Ground-state bootstrap of an anharmonic well in a magnetic field

A spinless particle of unit mass and charge moves in ℝ², with ħ = 1, in a uniform field B = 3 across the plane. H = ½(p − A)² + V, with A = ½B(−y, x) and
  V = −2(x² + y²) − 0.25(x² + y²)² − 0.5x²y² + 0.5(x² + y²)³ − 0.5x².
Bound the ground energy E₀ on both sides.

Bounds, including those on V and trial energies, are rounded outwards (lower ones down, upper ones up). Widths, growth factors and percentages come from the printed numbers, and keep two significant digits.

Expanded,
  H = 0.5p_x² + 0.5p_y² − 1.5xp_y + 1.5yp_x + 0.5x⁶ + 1.5x⁴y² + 1.5x²y⁴ + 0.5y⁶ − 0.25x⁴ − x²y² − 0.25y⁴ − 1.375x² − 0.875y².
Means are averaged over the symmetries (x, y) → (−x, −y); y → −y with complex conjugation. The equations of motion are
  i[H, x] = p_x + 1.5y
  i[H, y] = p_y − 1.5x
  i[H, p_x] = 1.5p_y − 3x⁵ − 6x³y² − 3xy⁴ + x³ + 2xy² + 2.75x
  i[H, p_y] = −1.5p_x − 3x⁴y − 6x²y³ − 3y⁵ + 2x²y + y³ + 1.75y
and stationarity gives
  O = xy: ⟨xp_y⟩ + ⟨yp_x⟩ − 1.5⟨x²⟩ + 1.5⟨y²⟩ = 0
  O = xp_x: ⟨p_x²⟩ + 1.5⟨xp_y⟩ + 1.5⟨yp_x⟩ − 3⟨x⁶⟩ − 6⟨x⁴y²⟩ − 3⟨x²y⁴⟩ + ⟨x⁴⟩ + 2⟨x²y²⟩ + 2.75⟨x²⟩ = 0
  O = yp_y: ⟨p_y²⟩ − 1.5⟨xp_y⟩ − 1.5⟨yp_x⟩ − 3⟨x⁴y²⟩ − 6⟨x²y⁴⟩ − 3⟨y⁶⟩ + 2⟨x²y²⟩ + ⟨y⁴⟩ + 1.75⟨y²⟩ = 0
No operator lowers the ground energy, so ⟨O†[H, O]⟩ ≥ 0:
  O = x − iy: −⟨xp_y⟩ + ⟨yp_x⟩ + 1.5⟨x²⟩ + 1.5⟨y²⟩ + 1 ≥ 0
  O = p_x + ip_y: −1.5⟨p_x²⟩ − 1.5⟨p_y²⟩ + 3⟨x⁵p_y⟩ − 3⟨x⁴yp_x⟩ + 6⟨x³y²p_y⟩ − 6⟨x²y³p_x⟩ + 3⟨xy⁴p_y⟩ − 3⟨y⁵p_x⟩ − ⟨x³p_y⟩ + 2⟨x²yp_x⟩ − 2⟨xy²p_y⟩ + ⟨y³p_x⟩ − 2.75⟨xp_y⟩ + 1.75⟨yp_x⟩ + 9⟨x⁴⟩ + 18⟨x²y²⟩ + 9⟨y⁴⟩ − 2.5⟨x²⟩ − 2.5⟨y²⟩ − 2.25 ≥ 0
  O = p_x − ip_y: 1.5⟨p_x²⟩ + 1.5⟨p_y²⟩ − 3⟨x⁵p_y⟩ + 3⟨x⁴yp_x⟩ − 6⟨x³y²p_y⟩ + 6⟨x²y³p_x⟩ − 3⟨xy⁴p_y⟩ + 3⟨y⁵p_x⟩ + ⟨x³p_y⟩ − 2⟨x²yp_x⟩ + 2⟨xy²p_y⟩ − ⟨y³p_x⟩ + 2.75⟨xp_y⟩ − 1.75⟨yp_x⟩ + 9⟨x⁴⟩ + 18⟨x²y²⟩ + 9⟨y⁴⟩ − 2.5⟨x²⟩ − 2.5⟨y²⟩ − 2.25 ≥ 0
  O = p_x − ix: −⟨p_x²⟩ + 1.5⟨xp_y⟩ − 1.5⟨yp_x⟩ − 3⟨x⁶⟩ − 6⟨x⁴y²⟩ − 3⟨x²y⁴⟩ + 8.5⟨x⁴⟩ + 11⟨x²y²⟩ + 1.5⟨y⁴⟩ + 1.25⟨x²⟩ − ⟨y²⟩ − 0.875 ≥ 0
  O = p_y − iy: −⟨p_y²⟩ + 1.5⟨xp_y⟩ − 1.5⟨yp_x⟩ − 3⟨x⁴y²⟩ − 6⟨x²y⁴⟩ − 3⟨y⁶⟩ + 1.5⟨x⁴⟩ + 11⟨x²y²⟩ + 8.5⟨y⁴⟩ − ⟨x²⟩ + 0.25⟨y²⟩ − 0.375 ≥ 0
Products of x and p are Weyl-ordered.

The lowest Landau level and V ≥ −2.657, which a sum of squares proves, give E₀ ≥ −1.157. With mixed moments, H equals −0.4 + Σ v†Gv, where the positive pivots of G's Gaussian elimination show that it is a sum of squares:
  v = (y², x², 1), G = [0.6622, 0.3898, −0.68005; 0.3898, 0.2412, −0.40945; −0.68005, −0.40945, 0.7521], pivots ≈ 0.66, 0.012, 0.047
    v†Gv = 0.2412x⁴ + 0.7796x²y² + 0.6622y⁴ − 0.8189x² − 1.3601y² + 0.7521
  v = (p_y, ip_x, iy³, ix²y, x³, iy, x), G = [0.5, −0.3063, −0.3913, −0.624, 0, −0.0844, −0.75; −0.3063, 0.5, 0, 0, 0.3937, 0.75, 0.2677; −0.3913, 0, 0.5, 0.75, −0.3022, −0.4561, 0.7342; −0.624, 0, 0.75, 1.5, −0.4819, −0.8898, 1.171; 0, 0.3937, −0.3022, −0.4819, 0.5, 0.8802, −0.2456; −0.0844, 0.75, −0.4561, −0.8898, 0.8802, 1.659, −0.3023; −0.75, 0.2677, 0.7342, 1.171, −0.2456, −0.3023, 1.249], pivots ≈ 0.50, 0.31, 0.0098, 0.15, 0.0038, 0.0032, 0.0022
    v†Gv = 0.5p_x² + 0.5p_y² − 1.5xp_y + 1.5yp_x + 0.5x⁶ + 1.5x⁴y² + 1.5x²y⁴ + 0.5y⁶ − 0.4912x⁴ − 1.7796x²y² − 0.9122y⁴ − 0.5561x² + 0.4851y² − 0.3521
So E₀ ≥ −0.4.

By themselves, squares O†O with O above weight 3 add nothing, since their leading terms can't cancel. They count in the rows that impose both ⟨O†O⟩ ≥ 0 and ⟨O†[H, O]⟩ ≥ 0. The weights are 1 for x and y and 3 for each momentum. The table has the least and greatest ⟨H⟩ that the constraints allow, for all O up to a weight, from exactly checked semidefinite duals. The width between them is relative to E₀ − min V ≈ 2.77.

constraints | free moments | lower | upper | width | seconds
squares only | 17 | −0.34 | none | — | 0.03
both, weight 3 | 17 | −0.33 | 0.88 | 0.44 | 0.08
both, weight 4 | 30 | 0.024 | 0.56 | 0.19 | 0.1
both, weight 5 | 46 | 0.098 | 0.32 | 0.080 | 0.3
both, weight 6 | 63 | 0.11155 | 0.26 | 0.054 | 1
both, weight 7 | 87 | 0.11171682 | 0.171 | 0.021 | 3
both, weight 8 | 117 | 0.11171715 | 0.150 | 0.014 | 8
both, weight 9 | 147 | 0.11171715 | 0.11171716 | 3.6×10⁻⁹ | 39

A trial state with 46 oscillator states a mode gives E₀ ≤ 0.11171716. With constraints left out at weight 7, each bound's distance from the opposite end of the best interval, [0.11171715, 0.11171716], grows by the factor in brackets:

restriction | lower | upper
momenta appear in no product | −0.03 (×4.2×10⁵) | 0.63 (×8.7)
no product of two momenta | 0.1097 (×5900) | 0.26 (×2.5)
no O above weight 3 mixes variables | 0.058 (×1.6×10⁵) | 0.42 (×5.2)
⟨O†[H, O]⟩ ≥ 0 only to weight 6, stationarity kept | 0.1117119 (×15) | 0.189 (×1.3)
⟨O†O⟩ only to weight 6 | 0.1117130 (×12) | 0.183 (×1.2)

With ⟨H⟩ at most the trial state's energy, the constraints bound other means, beside uncertified values.

mean of | certified at weight 7 | an optimum with squares only
L = xp_y − yp_x | [1.04225, 1.04227] | 1.41
x² + y² | [1.11615, 1.11617] | 1.34
x² − y² | [0.23347, 0.23348] | 0.43
(x² + y²)² | [1.64691, 1.64693] | 1.80

The trial states (x + iy)ᵐ exp(−(x² + y²)/4v) have energies
  m = 0: 0.25/v − 2.25v − 2.5v² + 24v³ ≤ 0.582 at v = 0.3
  m = 1: 0.5/v − 1.5 − 4.5v − 7.5v² + 96v³ ≤ 0.399 at v = 0.24
  m = 2: 0.75/v − 3 − 6.75v − 15v² + 240v³ ≤ 0.716 at v = 0.21
At B = 0, weight 7 and a trial state put the ground energy in [−0.616785, −0.616784], so the diamagnetic shift is in [0.72850115, 0.72850216]. Keeping the zero-field state adds B²⟨x² + y²⟩/8 ≈ 1.127, which is 55% above the shift's upper bound. In other fields, at weight 7:

B | E₀ | ⟨xp_y − yp_x⟩
1.5 | [−0.351721, −0.351718] | [0.0289, 0.0290]
4.5 | [0.656, 0.695] | [1.52, 2.22]
6 | [1.247, 1.274] | [2.55, 3.09]